Staging in an intercalation compound, with V₂, V₃, V₄ and μ

Each gallery of an infinite layered host is empty or full, n = 0 or 1, and full galleries must be at least 2 apart. The energy is the sum over i of w = V₂nᵢ₋₂nᵢ + V₃nᵢ₋₃nᵢ + V₄nᵢ₋₄nᵢ − μnᵢ. Bound the least energy per gallery, E₀, over all sequences, for (V₂, V₃, V₄, μ) = (−8, −6, 5, 8), (3, 3, 1, 5) and (3, 2, 1, 5).

A sequence is a walk v → v′ on 8 states, the last four symbols, and w(x) is the cost of appending x, with × if that is forbidden. For any function u, u(v′) − u(v) telescopes, so E₀ ≥ min [w + u(v′) − u(v)] over all steps. Any cycle's mean cost is an upper bound, and the best u reaches the minimum mean cycle.

For (−8, −6, 5, 8), no step is cheaper than appending 1 to 0010, so E₀ ≥ −8 − 8 = −16.

v | w(0) | w(1)
0000 | 0 | −8
0001 | 0 | ×
0010 | 0 | −16
0100 | 0 | −14
0101 | 0 | ×
1000 | 0 | −3
1001 | 0 | ×
1010 | 0 | −11

Write the state as abde. A linear program finds the best polynomial u of each degree.
Degree 1, 4 coefficients: u = 4a + 8b + 10d + 12e gives E₀ ≥ −6. Then no excess Δ = w + u(v′) − u(v) + 6 is negative:

v | u | Δ(0) | Δ(1)
0000 | 0 | 6 | 10
0001 | 12 | 4 | ×
0010 | 10 | 4 | 0
0100 | 8 | 2 | 0
0101 | 20 | 0 | ×
1000 | 4 | 2 | 11
1001 | 16 | 0 | ×
1010 | 14 | 0 | 1

Δ vanishes along 0101 → 1010 → 0100 → 1001 → 0010 → 0101, which repeats (00101), with spacings 3 and 2, so E₀ = (V₂ + V₃ − 2μ)/5 = −6. No other cycle ties. A cheapest fault, …(00101) 01 (00101)…, pays 1 on 1010 → 0101. Now vary μ alone. As E₀ is concave, certificates at the crossings and limits (not shown) prove the whole table.

a ground state | E₀ | range
(0) | 0 | μ ≤ −7
(00101) | (−14 − 2μ)/5 | −7 ≤ μ ≤ 13
(01) | (−3 − μ)/2 | μ ≥ 13

For (3, 3, 1, 5), no step is cheaper than appending 1 to 0000, so E₀ ≥ −5.

v | w(0) | w(1)
0000 | 0 | −5
0001 | 0 | ×
0010 | 0 | −2
0100 | 0 | −2
0101 | 0 | ×
1000 | 0 | −4
1001 | 0 | ×
1010 | 0 | −1

Karp's algorithm finds the cycle (0001), which gives E₀ ≤ −1. Gaps are relative to the full range of the energy per gallery, from the minimum to the maximum mean cycle, 1.
Degree 1, 4 coefficients: u = (5d + 10e)/3 gives E₀ ≥ −5/3, a gap of 67%.
Degree 2, 7 coefficients: u = a + 2b + 3d + 4e − ad − 2ae − 2be gives E₀ ≥ −1. Then no excess Δ = w + u(v′) − u(v) + 1 is negative:

v | u | Δ(0) | Δ(1)
0000 | 0 | 1 | 0
0001 | 4 | 0 | ×
0010 | 3 | 0 | 0
0100 | 2 | 0 | 0
0101 | 4 | 0 | ×
1000 | 1 | 0 | 0
1001 | 3 | 1 | ×
1010 | 3 | 0 | 1

Δ vanishes along 0001 → 0010 → 0100 → 1000 → 0001, which repeats (0001), which is stage 4, so E₀ = (V₄ − μ)/4 = −1. Other cycles, such as (00001) and (000101), have no excess either. In all, 9 steps on 7 states lie on such cycles. The largest eigenvalue of their adjacency matrix is the root 1.2965 of x⁷ − x³ − x² − x − 1, whose logarithm, 0.260, is the residual entropy per gallery. Now vary μ alone.

a ground state | E₀ | range
(0) | 0 | μ ≤ 0
(00001) | −μ/5 | 0 ≤ μ ≤ 5
(000101) | (2 − μ)/3 | 5 ≤ μ ≤ 8
(01) | (4 − μ)/2 | μ ≥ 8

For (3, 2, 1, 5), no step is cheaper than appending 1 to 0000, so E₀ ≥ −5.

v | w(0) | w(1)
0000 | 0 | −5
0001 | 0 | ×
0010 | 0 | −2
0100 | 0 | −3
0101 | 0 | ×
1000 | 0 | −4
1001 | 0 | ×
1010 | 0 | −1

Karp's algorithm finds the cycle (001), which gives E₀ ≤ −1. Gaps are relative to the full range, 1.
Degree 1, 4 coefficients: u = (5d + 10e)/3 gives E₀ ≥ −5/3, a gap of 67%.
Degree 2, 7 coefficients: u = a + 2b + 3d + 4e − ad − ae − 2be gives E₀ ≥ −1. Then no excess Δ = w + u(v′) − u(v) + 1 is negative:

v | u | Δ(0) | Δ(1)
0000 | 0 | 1 | 0
0001 | 4 | 0 | ×
0010 | 3 | 0 | 0
0100 | 2 | 0 | 0
0101 | 4 | 0 | ×
1000 | 1 | 0 | 0
1001 | 4 | 0 | ×
1010 | 3 | 0 | 1

Δ vanishes along 1001 → 0010 → 0100 → 1001, which repeats (001), which is stage 3, so E₀ = (V₃ − μ)/3 = −1. Other cycles, such as (0001), (00001) and (00101), have no excess either. In all, 11 steps on 8 states lie on such cycles. The largest eigenvalue of their adjacency matrix is the root 1.4656 of x³ − x² − 1, whose logarithm, 0.382, is the residual entropy per gallery. Now vary μ alone.

a ground state | E₀ | range
(0) | 0 | μ ≤ 0
(00001) | −μ/5 | 0 ≤ μ ≤ 5
(00101) | (5 − 2μ)/5 | 5 ≤ μ ≤ 10
(01) | (4 − μ)/2 | μ ≥ 10